Contact forces on a line: energy bounds for AAB, ABB and AABB with masses 1 : 4

Particles on a continuous line, at zero total momentum, have H = Σpᵢ²/2mᵢ − Σgᵢⱼ δ(xᵢ − xⱼ), with ħ = 1, masses m_A = 1 and m_B = 4, and couplings g_AA = 1, g_AB = 3 and g_BB = 2. Like particles are bosons. Bound the bottom E of the spectrum of AAB, ABB and AABB, and test its stability.

Bounds given as decimals are rounded outwards (lower ones down, upper ones up), and decimal values of ε down. Percentages come from the printed numbers.

Pairs. If the kinetic energy is shared out as Σaᵢⱼpᵢⱼ², with pᵢⱼ conjugate to xᵢ − xⱼ, each attractive pair contributes at least −g²/4a. With μ the reduced mass, the naive a = 1/[2μ(N − 1)], for N particles, drops the pairs' overall motion, and Hall and Post's a = (mᵢ + mⱼ)/(2μΣm) does not. Their optimized version also mixes spectators' momenta into each pᵢⱼ (particles are numbered alphabetically). Percentages are gaps to the best upper bound, relative to its size.
For AAB, the attractive pairs AA and AB get a = (1/2, 5/16) and E ≥ −1/2 + 2 × (−36/5) = −149/10 (72%), or a = (1/3, 25/48) and E ≥ −3/4 + 2 × (−108/25) ≥ −9.390 (8.3%). With p₁₂ = (p₁ − p₂)/2 and p₁₃ = (p₁ − p₃)/2 − (1/3)p₂, the shares can be a = (0.23469, 0.55102), rounded down, and E ≥ −9.232 (6.4%).
For ABB, the attractive pairs AB and BB get a = (5/16, 1/8) and E ≥ 2 × (−36/5) − 8 = −112/5 (47%), or a = (25/72, 2/9) and E ≥ 2 × (−162/25) − 9/2 = −873/50 (15%). With p₁₂ = (p₁ − p₂)/2 − (3/14)p₃ and p₂₃ = (p₂ − p₃)/2, the shares can be a = (0.3828, 0.1875), rounded down, and E ≥ −17.09 (12%).
For AABB, the attractive pairs AA, AB and BB get a = (1/3, 5/24, 1/12) and E ≥ −3/4 + 4 × (−54/5) − 12 = −1119/20 (91%), or a = (1/5, 5/16, 1/5) and E ≥ −5/4 + 4 × (−36/5) − 5 = −701/20 (19%). With p₁₂ = (p₁ − p₂)/2, p₁₃ = (p₁ − p₃)/2 − (7/24)p₂ − (1/4)p₄ and p₃₄ = (p₃ − p₄)/2, the shares can be a = (0.14697, 0.34026, 0.16493), rounded down, and E ≥ −34.22 (17%).

Orderings. Cut space into the orderings of the particles, and split each contact's g into shares y and y′ for the two orderings that meet there. In one ordering, give the particles numbers u that step up by y from left to right. Completing the squares |∂ᵢΨ + 2mᵢuᵢΨ|², with Σmu shifted to 0, absorbs those shares and leaves the energy ε = −2[Σmu² − (Σmu)²/Σm], so E ≥ min ε. One choice is y = g/2. Another is Barta's, 2mᵢuᵢ = −∂ᵢ ln ψ for ψ = exp(−Σκᵢⱼ|xᵢ − xⱼ|) with κ = μg, and then ε is ψ's local energy. Mirror images are counted together.
For AAB, κ = 1/2 (AA) and 12/5 (AB).
ordering | ε for y = g/2 | 2mu from ψ | its ε
AAB | −101/12 | −29/10, −19/10, 24/5 | −8.890
ABA | −9 | −29/10, 0, 29/10 | −8.410
Halving is limited by ABA, where u = (0, 3/2, 3) and E ≥ −2[18 − 9²/6] = −9 (3.8%). Barta's choice is limited by AAB, and gives E ≥ −8.890 (2.5%).
For ABB, κ = 12/5 (AB) and 4 (BB).
ordering | ε for y = g/2 | 2mu from ψ | its ε
ABB | −100/9 | −24/5, −8/5, 32/5 | −424/25
BAB | −36 | −32/5, 0, 32/5 | −256/25
Halving is limited by BAB, where u = (0, 3/2, 3) and E ≥ −2[153/4 − (27/2)²/9] = −36 (137%). Barta's choice is limited by ABB, and gives E ≥ −424/25 (11%).
For AABB, κ = 1/2 (AA), 12/5 (AB) and 4 (BB).
ordering | ε for y = g/2 | 2mu from ψ | its ε
AABB | −409/20 | −53/10, −43/10, 4/5, 44/5 | −661/20
ABAB | −261/5 | −53/10, −4, 1/2, 44/5 | −517/20
ABBA | −20 | −53/10, −4, 4, 53/10 | −32.09
BAAB | −197/4 | −44/5, −1/2, 1/2, 44/5 | −19.61
Halving is limited by ABAB, where u = (0, 3/2, 3, 9/2) and E ≥ −2[99 − 27²/10] = −261/5 (78%). Barta's choice is limited by AABB, and gives E ≥ −661/20 (13%).

Best shares. Maximizing min ε, with y + y′ ≥ g at each contact, is a convex problem, whose solution is rounded here. The last column compares its multipliers with the orderings' probabilities in the best one-term trial state shown below, each rounded so that they add up to 1. For AAB:
ordering | y | ε | probability
AAB | 0.5, 1.527 | −8.671 | 0.554 / 0.547
ABA | 1.473, 1.473 | −8.679 | 0.446 / 0.453
So E ≥ −8.679, and with six decimals in y, E ≥ −8.67432 (0.010%, 0.06 s).
For ABB:
ordering | y | ε | probability
ABB | 2.022, 1 | −15.31 | 0.777 / 0.744
BAB | 0.978, 0.978 | −15.31 | 0.223 / 0.256
So E ≥ −15.31, and with six decimals in y, E ≥ −15.307 (0.60%, 0.01 s).
For AABB:
ordering | y | ε | probability
AABB | 0.5, 2.057, 1 | −29.47 | 0.345 / 0.326
ABAB | 1.899, 0.943, 0.977 | −29.44 | 0.294 / 0.309
ABBA | 2.023, 1, 2.023 | −29.47 | 0.291 / 0.279
BAAB | 1.101, 0.5, 1.101 | −29.46 | 0.070 / 0.086
So E ≥ −29.47, and with six decimals in y, E ≥ −29.46 (0.41%, 0.03 s).

Upper bounds. The state exp(−Σ c × gap between neighbours) is continuous if each rate c depends only on the two groups that the gap separates, and an ordering then has weight Π1/c, as does its mirror image.
For AAB, ψ has c = 29/10 (A|AB) and 24/5 (B|AA), and the weighted mean of its unrounded ε gives E ≤ −8.672. A sum of six such terms gives −8.67344 (0.1 s).
For ABB, ψ has c = 24/5 (A|BB) and 32/5 (B|AB), and the weighted mean of its ε gives E ≤ −832/55. Rates (4.6, 6.7) give −15.190, and a sum of six such terms gives −15.215 (0.3 s).
For AABB, ψ has c = 53/10 (A|ABB), 44/5 (B|AAB), 48/5 (AA|BB) and 93/10 (AB|AB), and the weighted mean of its unrounded ε gives E ≤ −29.16. Rates (5.1, 9.2, 9.2, 9.7) give −29.29, and a sum of six such terms gives −29.34 (1.1 s).

Result. The same method bounds the fragments, whose energies are the break-up thresholds. For AAB, −8.67432 ≤ E ≤ −8.67344. The thresholds obey E(AB) ≥ −18/5 and E(AA) ≥ −1/4, so AAB is stable by at least 5.0. For ABB, −15.307 ≤ E ≤ −15.215. The thresholds obey E(BB) ≥ −4 and E(AB) ≥ −18/5, so ABB is stable by at least 11. For AABB, −29.46 ≤ E ≤ −29.34. The thresholds obey E(ABB) ≥ −15.31, E(AAB) ≥ −8.68, E(AB) + E(AB) ≥ −7.20 and E(BB) + E(AA) ≥ −4.25, so AABB is stable by at least 14.